Weighted cluster bounds for the t–J model on a chain with four-rings, pentagons and five sites per cell at n = 4/5

Spin-½ electrons move on an infinite one-dimensional lattice with sites A, B, C, D and E in each cell, and the operators c are projected so that no site is doubly occupied. Each cell's bonds, with the far end's cell offset in brackets, are of four types:
  α: A–B, A–E, A–B(1), A–E(1)
  β: A–C
  γ: B–D, D–E
  δ: C–C(1)
Coordination numbers are 5 for A, 3 for B, C and E, and 2 for D.

  H = Σ_bonds [−t T_ij + J(S_i·S_j − (1/4) n_i n_j)],

with T_ij = Σ_σ (c†_iσ c_jσ + h.c.), n_i = n_i↑ + n_i↓ and S_i the spin at i. Here t = 1 and J = 1.5. There are n = 4/5 electrons per site, or 4 per cell, and e is the ground-state energy per site. How well do clusters of 2 to 10 sites bound e from below?

Bounds are rounded outwards (lower ones down, upper ones up), and levels are rounded down unless marked “about”. Unless stated otherwise, gaps and percentages come from the printed numbers.

Single bonds. Sharing each site's terms equally among its bonds writes H − μ Σ n_i, with μ = −1.5, as a sum of two-site operators h.
  α, 4 per cell (1 = A, 2 = B): h = −T_12 + 1.5 S_1·S_2 − 0.375 n_1 n_2 + 0.3 n_1 + 0.5 n_2. With N = 0 to 2 electrons the lowest levels are 0, 0.4 − 0.1√101 ≥ −0.6050 and −0.7.
  β, 1 per cell (1 = A, 2 = C): the same h as α.
  γ, 2 per cell (1 = B, 2 = D): h = −T_12 + 1.5 S_1·S_2 − 0.375 n_1 n_2 + 0.5 n_1 + 0.75 n_2. The levels are 0, 0.625 − 0.125√65 ≥ −0.3828 and −0.25.
  δ, 1 per cell (1 = C, 2 = C): h = −T_12 + 1.5 S_1·S_2 − 0.375 n_1 n_2 + 0.5(n_1 + n_2). The levels are 0, −0.5 and −0.5.
A cell has ⟨Σ n_i⟩ = 4, so e ≥ [4 × (−0.7) − 0.7 + 2 × (−0.3828) − 0.5 − 1.5 × 4]/5 ≥ −2.1532.

Upper bounds come from trial states. Uncorrelated sites, filled at random, have energy −0.384. A Fermi sea with one fixed spin direction on each site in a doubled cell (a net spin of 0.10 per site, densities that differ by up to 0.73 on equivalent sites) gives e ≤ −1.0374. Matrix-product states of bond dimension 16, 40 and 100 give e ≤ −1.2807, −1.3002 and −1.3059. A gap is the distance from a lower bound to −1.3059, relative to the energy −0.384 + 1.3059 = 0.9219 gained over the uncorrelated sites.

Anderson's clusters. Averaging a ground state over the lattice's symmetries keeps its energy and gives equivalent terms equal means. The equivalent sites are B ~ E. So if a cluster operator h has the same total coefficient, for each type of term, as one cell of H − μ Σ n_i, then 5e − 4μ = ⟨h⟩, which is at least the lowest level λ of h over all sectors of particle number and Sᶻ. Each bound has its own best μ, and a cluster's means refer to a mixture of the lowest states of h with the right density. Several clusters (I, II, …) may share h, and then their λ add. In equal sharing, each of them counts once for every symmetric copy that it has per cell. The table gives the lower bound on e when each total is shared equally, and when the shares are optimized. Sites are named by position, so B1 is site B of cell 1.
row | sites | shape | bonds | largest sector | equal weights | optimized | gap | seconds
(a) | A0 B0 C0; B0 D0 E0; A0 C0 C1 | path; path; path | 1α 1β; 2γ; 1β 1δ | 6 | −2.0471 | −1.9425 | 69% | <0.1
(b) | A0 B0 D0; A0 C0 C1 | path; path | 1α 1γ; 1β 1δ | 6 | −1.8986 | −1.8897 | 63% | <0.1
(c) | A0 B0 C0 D0; A0 C0 B1 C1 | path; path | 1α 1β 1γ; 1α 1β 1δ | 12 | −1.9176 | −1.8364 | 58% | 0.1
(d) | A0 B0 C0 D0; C0 A1 C1 C2 | path; star | 1α 1β 1γ; 1β 2δ | 12 | −1.7856 | −1.7779 | 51% | 0.1
(e) | A0 C0 B1 C1 D1 | path | 1α 1β 1γ 1δ | 30 | −1.8301 | −1.8298 | 57% | <0.1
(f) | A0 C0 B1 C1 D1 E1 | 4-ring, two dangling sites | 2α 1β 2γ 1δ | 90 | −1.6261 | −1.6249 | 35% | <0.1
(g) | A0 C0 A1 B1 C1 D1 | 5-ring, one dangling site | 2α 2β 1γ 1δ | 90 | −1.5709 | −1.5709 | 29% | <0.1
(h) | A0 C0 A1 B1 C1 D1 E1 | three 4-rings, two 5-rings | 4α 2β 2γ 1δ | 210 | −1.4834 | −1.4834 | 19% | 0.1
(i) | A0 B0 C0 A1 B1 C1 D1 E1 | three 4-rings, two 5-rings, one dangling site | 5α 2β 2γ 1δ | 560 | −1.4904 | −1.4431 | 15% | 0.5
(j) | A0 C0 A1 B1 C1 D1 E1 C2 | three 4-rings, two 5-rings, one dangling site | 4α 2β 2γ 2δ | 560 | −1.4487 | −1.4406 | 15% | 0.6
(k) | A0 B0 C0 E0 A1 B1 C1 D1 E1 | three 4-rings, two 5-rings, two dangling sites | 6α 2β 2γ 1δ | 1680 | −1.4945 | −1.4237 | 13% | 2
(l) | C0 A1 C1 A2 B2 C2 D2 E2 C3 | three 4-rings, two 5-rings, two dangling sites | 4α 2β 2γ 3δ | 1680 | −1.4302 | −1.4240 | 13% | 1
(m) | A0 B0 C0 D0 E0 A1 B1 C1 D1 E1 | four 4-rings, two 5-rings | 6α 2β 4γ 1δ | 4200 | −1.4690 | −1.4217 | 13% | 4
(n) | A0 C0 A1 B1 C1 D1 E1 B2 C2 E2 | three 4-rings, two 5-rings, three dangling sites | 6α 2β 2γ 2δ | 4200 | −1.4770 | −1.4000 | 10% | 4
With equal weights (c), (e), (i), (k), (m) and (n) each lose to some smaller cluster. Optimized, (k) with 9 sites beats every equal-weight row. At equal size, optimized (n) beats (m) despite having fewer bonds.

Number the sites as listed, from 1. Row (a) has bonds α 12, β 13 in I, γ 12 23 in II and β 12, δ 23 in III. Its optimized weights, at μ = −0.48, round to
  h on I = −4 T_12 − 0.79 T_13 + 6 S_1·S_2 + 1.28 S_1·S_3 − 1.5 n_1 n_2 − 0.27 n_1 n_3 + 0.63 n_1 + 1.71 n_2 − 0.31 n_3.
  h on II = −2(T_12 + T_23)/2 + 3(S_1·S_2 + S_2·S_3)/2 − 0.75(n_1 n_2 + n_2 n_3)/2 − 0.75(n_1 + n_3)/2 + 0.48 n_2.
  h on III = −0.21 T_12 − T_23 + 0.22 S_1·S_2 + 1.5 S_2·S_3 − 0.105 n_1 n_2 − 0.375 n_2 n_3 − 0.15 n_1 + 0.45 n_2 + 0.34 n_3.
With 0, 1, 2, … electrons the lowest levels are about 0.00, −3.00, −4.299, −4.297 on I; 0.00, −1.42, −2.523, −2.520 on II; 0.00, −0.65, −0.974, −0.971 on III. The proved minima give e ≥ [−4.2988 − 2.5231 − 0.9737 − 0.48 × 4]/5 ≥ −1.9432. A separate certificate, not shown, has less rounded coefficients, and its own minima over all particle numbers give −1.9425.

Row (d) has bonds α 12, β 13, γ 24 in I and β 23, δ 13 34 in II. Its optimized weights, at μ = −0.12, round to
  h on I = −4 T_12 − 0.47 T_13 − 2 T_24 + 6 S_1·S_2 + 1.16 S_1·S_3 + 3 S_2·S_4 − 1.5 n_1 n_2 − 0.19 n_1 n_3 − 0.75 n_2 n_4 + 0.2 n_1 + 0.24 n_2 + 0.2 n_3 + 0.12 n_4.
  h on II = −0.53 T_23 − (T_13 + T_34)/2 + 0.34 S_2·S_3 + 1.5(S_1·S_3 + S_3·S_4)/2 − 0.185 n_2 n_3 − 0.375(n_1 n_3 + n_3 n_4)/2 − 0.08 n_2 − 0.1(n_1 + n_4)/2 + 0.02 n_3.
The levels are about 0.00, −4.28, −6.839, −6.883, −6.882 on I; 0.00, −0.91, −1.48, −1.531, −1.523 on II. The proved minima give e ≥ [−6.8831 − 1.5311 − 0.12 × 4]/5 ≥ −1.7789. A separate certificate with less rounded coefficients gives −1.7779.

Row (f) has bonds α 13 16, β 12, γ 35 56, δ 24. Its optimized weights, at μ = −0.596, round to
  h = −4(T_13 + T_16)/2 − T_12 − 2(T_35 + T_56)/2 − T_24 + 6(S_1·S_3 + S_1·S_6)/2 + 1.5 S_1·S_2 + 3(S_3·S_5 + S_5·S_6)/2 + 1.5 S_2·S_4 − 1.5(n_1 n_3 + n_1 n_6)/2 − 0.375 n_1 n_2 − 0.75(n_3 n_5 + n_5 n_6)/2 − 0.375 n_2 n_4 + 0.596 n_1 + 1.192(n_3 + n_6)/2 − 0.378 n_2 + 0.974 n_4 + 0.596 n_5.
The levels are about 0.00, −2.77, −4.84, −5.721, −5.741, −5.741, −5.740. The proved minimum gives e ≥ [−5.7407 − 0.596 × 4]/5 ≥ −1.6250. A separate certificate with less rounded coefficients gives −1.6249.

Row (l) has bonds α 25 28 45 48, β 23 46, γ 57 78, δ 13 36 69. In its certificate, at μ = −0.716, h is the sum over rows of the coefficient times the average of the operators.
operators | equal share | mean at equal shares (uncertified) | optimized coefficient, rounded
T_ij on δ bonds, total −1:
  T_13, T_69 | 2/3 | 0.58 | −0.519
  T_36 | 1/3 | 0.33 | −0.481
S_i·S_j on δ bonds, total 1.5:
  S_1·S_3, S_6·S_9 | 2/3 | −0.19 | 0.802
  S_3·S_6 | 1/3 | −0.09 | 0.698
n_i n_j on δ bonds, total −0.375:
  n_1 n_3, n_6 n_9 | 2/3 | 0.35 | −0.108
  n_3 n_6 | 1/3 | 0.49 | −0.267
n_i on C, total 0.716:
  n_1, n_9 | 1/2 | 0.60 | 0.097
  n_3, n_6 | 1/2 | 0.72 | 0.619
The terms that leave no choice add −4(T_25 + T_28 + T_45 + T_48)/4 − (T_23 + T_46)/2 − 2(T_57 + T_78)/2 + 6(S_2·S_5 + S_2·S_8 + S_4·S_5 + S_4·S_8)/4 − 1.5(n_2 n_5 + n_2 n_8 + n_4 n_5 + n_4 n_8)/4 + 1.5(S_2·S_3 + S_4·S_6)/2 − 0.375(n_2 n_3 + n_4 n_6)/2 + 3(S_5·S_7 + S_7·S_8)/2 − 0.75(n_5 n_7 + n_7 n_8)/2 + 0.716(n_2 + n_4)/2 + 1.432(n_5 + n_8)/2 + 0.716 n_7.
The levels are about 0.00, −1.92, −3.53, −3.92, −4.234, −4.239, −4.256, −4.255, −4.20, −4.04. The proved minimum gives e ≥ [−4.2560 − 0.716 × 4]/5 = −1.4240. Equal weights let ⟨T_13⟩ exceed ⟨T_36⟩ by 0.25, and the optimum brings both to about 0.49.

Reweighting (l) gains 0.0062, or 5.0% of its gap at equal weights. By the unrounded bounds of separate runs, reweighting only n_i n_j gives 48% of that gain, only T_ij gives 45%, only n_i gives 32% and only S_i·S_j gives 15%. Reweighting all but n_i n_j gives 99%, all but T_ij gives 94%, all but n_i gives 95% and all but S_i·S_j gives 72%.

The gap 0.1181 of (l) splits among the terms of H by the difference of their uncertified means:
term | coefficient per site | mean in the bound | in the best trial state | part of the gap
T_ij on α bonds | −0.8 | 0.1295 | 0.1644 | −0.0279
T_ij on β bonds | −0.2 | 0.3123 | 0.3335 | −0.0042
T_ij on γ bonds | −0.4 | 0.2934 | 0.1801 | 0.0453
T_ij on δ bonds | −0.2 | 0.4888 | 0.4807 | 0.0016
S_i·S_j on α bonds | 1.2 | −0.3407 | −0.2219 | 0.1426
n_i n_j on α bonds | −0.3 | 0.7732 | 0.7096 | 0.0191
S_i·S_j on β bonds | 0.3 | −0.1390 | −0.0928 | 0.0139
n_i n_j on β bonds | −0.075 | 0.5494 | 0.4797 | 0.0052
S_i·S_j on γ bonds | 0.6 | −0.2416 | −0.3640 | −0.0734
n_i n_j on γ bonds | −0.15 | 0.6064 | 0.7477 | −0.0212
S_i·S_j on δ bonds | 0.3 | −0.1759 | −0.1371 | 0.0116
n_i n_j on δ bonds | −0.075 | 0.4049 | 0.3322 | 0.0055

Result: −1.4000 ≤ e ≤ −1.3059, a gap of 10%. The lower bound comes from row (n), by a separate certificate that is not shown. The best mean-field energy found, −1.0374, is too high by 0.2685 to 0.3626.